Saturation field of competing exchange on a modulated simple cubic lattice, J = (1, 0.4, 0.6, −1)

Spins 1/2 sit on an infinite simple cubic lattice with a periodic pattern of couplings. Its 3D cell has four sites (A1 to A4), and A2(−1,0,0) is A2 shifted by (−1,0,0) cells. Each cell's twelve bonds form four symmetry classes:
class 1, J₁ = 1: A1–A4, A2–A3 (making dimers)
class 2, J₂ = 0.4: A1–A2, A1–A2(−1,0,0), A3–A4, A3–A4(1,0,0) (making chains)
class 3, J₃ = 0.6: A1–A3(0,0,−1), A1–A3(−1,0,−1), A2–A4(0,1,0), A2–A4(1,1,0) (making chains)
class 4, J₄ = −1: A1–A4(0,1,−1), A2–A3(0,1,−1) (making dimers)
H = Σ J Sᵢ·Sⱼ − h Σ Sᶻᵢ counts each bond once, with ħ = 1. Bound h*, the least h at which the fully polarized state is a ground state.

Bounds are rounded outwards (lower ones down, upper ones up). Gaps come from the printed bounds.

Let p₁, p₂, p₃, p₄ average the singlet projector Π = 1/4 − S·S by class, and n average ν = 1/2 − Sᶻ. A cell's energy exceeds the polarized state's by −2p₁ − 1.6 p₂ − 2.4 p₃ + 2p₄ + 4hn. Since 0 ≤ Πᵢⱼ ≤ νᵢ + νⱼ, and the antiferromagnetic couplings sum to 3 at A1, h* ≤ 3.

Give a magnon, or one flipped spin, the amplitudes u = 3, −2, 3, −2 on A1, A2, A3, A4, changing sign with each step along the third axis. A bond's Π is then (Δu)²/2, and by class Σ(Δu)² is 2 × 5² = 50, 4 × 5² = 100, 2 × 6² = 72 and 2 × 1² = 2. So h* ≥ (50 + 0.4 × 100 + 0.6 × 72 − 2)/(2 × 26) = 164/65 > 2.523.

This optimized state lies below the polarized one for h under its entry, by interval arithmetic.
state | h* ≥
one magnon, with Bloch phases (0°, 90°, −90°) per cell | 2.566
A search for compact bound states of two, three or four magnons found none that beats one magnon.

Spread the coefficients of −2p₁ − 1.6 p₂ − 2.4 p₃ + 2p₄ + 4hn over a cluster to make an operator W, perhaps with added terms whose weights cancel over equivalent places. If W ≥ 0, then summing its symmetry copies shows that no state lies below the polarized one, so h* ≤ h. Here is one of 12 clusters tried with tuned weights, the best trade-off of bound and simplicity in its size range:
I, a square with four of its 16 neighbours: A1, A2, A3(0,1,−1), A4(0,1,−1), A1(0,1,0), A2(0,0,−1), A3(0,0,−1), A4(0,1,0)
The table has the best h at which a search by Newton's method certified each, to 0.001, with the number of free weights in brackets.
cluster | sites | equal weights | tuned weights | added pair terms | added three-site terms | gap relative to 2.566 | seconds
I | 8 | 2.742 | 2.567 (1) | none free | none free | 0.039% | 2

At h = 2.57, number the sites of I from 1 to 8 and share out these weights evenly:
Π, class 1, total −2: −2 over 5–8, 6–7
Π, class 2, total −1.6: −1.6 over 1–2, 3–4
Π, class 3, total −2.4: −2.4 over 1–7, 2–8, 3–5, 4–6
Π, class 4, total 2: 2 over 1–4, 2–3
ν, total 10.28: 4.74 over 1, 2, 3, 4; 5.54 over 5, 6, 7, 8
With 1 to 6 flipped spins, W's lowest levels are 0.0019, 0.030, 0.42, 1.1, 2.9, 4.8, and no other sector of flipped spins goes below the least of them. Interval Cholesky factorization proves W ≥ 0.0019 outside the polarized state, where it vanishes, so h* ≤ 2.57. The table's 2.567 comes from a separate certificate at that h, with the weights tuned to seven decimals.

The best upper bound is the table's entry for I with tuned weights, whose certificate isn't printed. So 2.566 ≤ h* ≤ 2.567. The two sides are only 0.001 apart.